Bounds on the magnetization curve of the spin-3/2 Heisenberg antiferromagnet on the bond-decorated PtS net, J = (1, 1/2)

Spins 3/2 sit on the infinite PtS net with an extra site on every bond. Its 3D cell has twelve sites (A1, A2, B1, B2, C1 to C8), and C3(0,1,0) is C3 shifted by (0,1,0) cells. Each cell's 16 bonds form two symmetry classes:
class 1, J₁ = 1: A1–C1, A1–C2, A1–C3(0,1,0), A1–C7, A2–C4, A2–C5, A2–C6, A2–C8 (making four-arm stars)
class 2, J₂ = 1/2: B1–C1, B1–C3, B1–C4, B1–C5(−1,0,0), B2–C2(0,0,−1), B2–C6(−1,0,0), B2–C7(0,−1,−1), B2–C8 (making four-arm stars)
H = Σ J Sᵢ·Sⱼ − h Σ Sᶻᵢ counts each bond once, with ħ = 1. Bound the ground-state energy per site e at every h ≥ 0, and the field h* at which all spins become polarized.

Decimal bounds and ranges are rounded outwards (lower ends down, upper ends up). Gaps come from the rounded bounds.

Let c₁, c₂ be the mean of ⟨S·S⟩ over each class, and m that of ⟨Sᶻ⟩, which by site letter is m = (1/6)m(A) + (1/6)m(B) + (2/3)m(C). Then e = (2/3)c₁ + (1/3)c₂ − hm. A piece with total spin T has Tᶻ ≤ T, so any rising line under its levels, plotted against T, is an operator inequality in Tᶻ. Averaged over the piece's symmetry copies, it holds for these means in any state. S₁, S₂, … are a piece's spins as listed, and a sum of spins shares its letter with its quantum number.

The bond A1–C1 has levels −15/4, −11/4, −3/4, 9/4 at T = 0, 1, 2, 3, so c₁ ≥ max[−15/4, m(A) + m(C) − 15/4, 2m(A) + 2m(C) − 19/4, 3m(A) + 3m(C) − 27/4].
The bond B1–C1 likewise gives c₂ ≥ max[−15/4, m(B) + m(C) − 15/4, 2m(B) + 2m(C) − 19/4, 3m(B) + 3m(C) − 27/4].
(a) On the four-arm star {A1, C1, C2, C7, C3(0,1,0)}, K = S₂+S₃+S₄+S₅ and T = S₁+K give S₁·K = (1/2)T(T+1) − (1/2)K(K+1) − 15/8. Its lowest level for each T is −9/2, −6, −15/2, −9, −21/2, −5, 3/2, 9 at T = 1/2, 3/2, 5/2, 7/2, 9/2, 11/2, 13/2, 15/2, and Tᶻ averages to m(A) + 4m(C). So
  4c₁ ≥ max[−21/2, (11/2)m(A) + 22m(C) − 141/4, (13/2)m(A) + 26m(C) − 163/4, (15/2)m(A) + 30m(C) − 189/4].
(b) The four-arm star {B1, C1, C3, C4, C5(−1,0,0)} has the levels of (a), and Tᶻ averages to m(B) + 4m(C). So
  4c₂ ≥ max[−21/2, (11/2)m(B) + 22m(C) − 141/4, (13/2)m(B) + 26m(C) − 163/4, (15/2)m(B) + 30m(C) − 189/4].

Minimizing e under these, with c₁ ≤ 9/4, c₂ ≤ 9/4, |m(A)| ≤ 3/2, |m(B)| ≤ 3/2 and |m(C)| ≤ 3/2, gives a broken line:
h | optimal c₁, c₂ | optimal m(A), m(B), m(C) | e ≥
0 to 4 | −21/8, −21/8 | −1/12, −1/12, 55/48 | −21/8 − (53/72)h
4 to 6 | −21/8, −3/4 | −1/12, 41/48, 55/48 | −2 − (257/288)h
6 to 49/8 | −21/8, 19/16 | −1/12, 3/2, 55/48 | −65/48 − h
49/8 to 55/8 | −5/4, 3/2 | 1/2, 3/2, 5/4 | −1/3 − (7/6)h
55/8 to 89/12 | −3/4, 81/52 | 19/26, 3/2, 33/26 | 1/52 − (95/78)h
89/12 to 33/4 | 3/8, 15/8 | 1, 3/2, 11/8 | 7/8 − (4/3)h
above 33/4 | 9/4, 9/4 | 3/2, 3/2, 3/2 | 9/4 − (3/2)h
As e is concave in h, and its slope is at least −3/2, only the corners need proof, each by a positive combination of the inequalities. For example:
  h = 0: e = (2/3)c₁ + (1/3)c₂ ≥ −7/4 − 7/8 = −21/8
  h = 49/8: e = (1/48)(−m(B)) + (1/6)(c₁ − 2m(A) − 2m(C)) + (1/3)(c₂ − 3m(B) − 3m(C)) + (1/16)(8c₁ − 11m(A) − 44m(C)) ≥ −1/32 − 19/24 − 9/4 − 141/32 = −359/48
  h = 33/4: e = (3/8)(−m(B)) + (1/9)(c₁ − 3m(A) − 3m(C)) + (1/3)(c₂ − 3m(B) − 3m(C)) + (5/72)(8c₁ − 15m(A) − 60m(C)) ≥ −9/16 − 3/4 − 9/4 − 105/16 = −81/8

Trial states give upper bounds. In the cone state the spins have azimuth 0° at A1, 0° at A2, 0° at B1, 0° at B2, 180° at C1, 180° at C2, 180° at C3, 180° at C4, 180° at C5, 180° at C6, 180° at C7, 180° at C8 in every cell, and one polar angle θ. So e ≤ −(9/4) sin²θ + (9/4) cos²θ − (3/2)h cos θ, which is least at cos θ = (1/6)h, up to 1.
State 1 has A1 and A2 down and the rest up: c₁ = −9/4, c₂ = 9/4 and m = 1, so e ≤ −3/4 − h.
State 2 has all spins up: c₁ = 9/4, c₂ = 9/4 and m = 3/2, so e ≤ 9/4 − (3/2)h.

The pieces are added one at a time below. Gaps are relative to 2.250, the size of the trial energy at h = 0. The last column is what the inequalities allow once e is at most the trial energy, before that is rounded.
h | e ≥ from bonds | with (a) | with (b) | e ≤ | gap | m over its saturated value
0 | −3.750 | −3.000 | −2.625 | −2.250 (cone) | 17% | ≤ 0.56
2 | −4.750 | −4.119 | −4.098 | −2.750 (state 1) | 60% | 0.04 to 0.77
4 | −6.084 | −5.570 | −5.570 | −4.750 (state 1) | 36% | 0.35 to 0.84
6 | −8.084 | −7.355 | −7.355 | −6.750 (state 2) | 27% | 0.45 to 1.00
8 | −10.417 | −9.792 | −9.792 | −9.750 (state 2) | 1.9% | 0.84 to 1.00

Above h = 33/4 the lower bound equals the polarized state's energy, so h* ≤ 33/4. The cone is lower than that state up to h = 6. Small tilts εu, with u = 7, 7, 1, 1, −2, −2, −2, −2, −2, −2, −2, −2 on A1, A2, B1, B2, C1, C2, C3, C4, C5, C6, C7, C8, do better. As Σ(uᵢ − uⱼ)² is 648 and 72 by class, they change a cell's energy by ε²/2 times hΣSᵢuᵢ² − ΣJSᵢSⱼ(uᵢ − uⱼ)² = 198h − 1539, which is negative for h < 171/22. So 7.772 ≤ h* ≤ 8.250.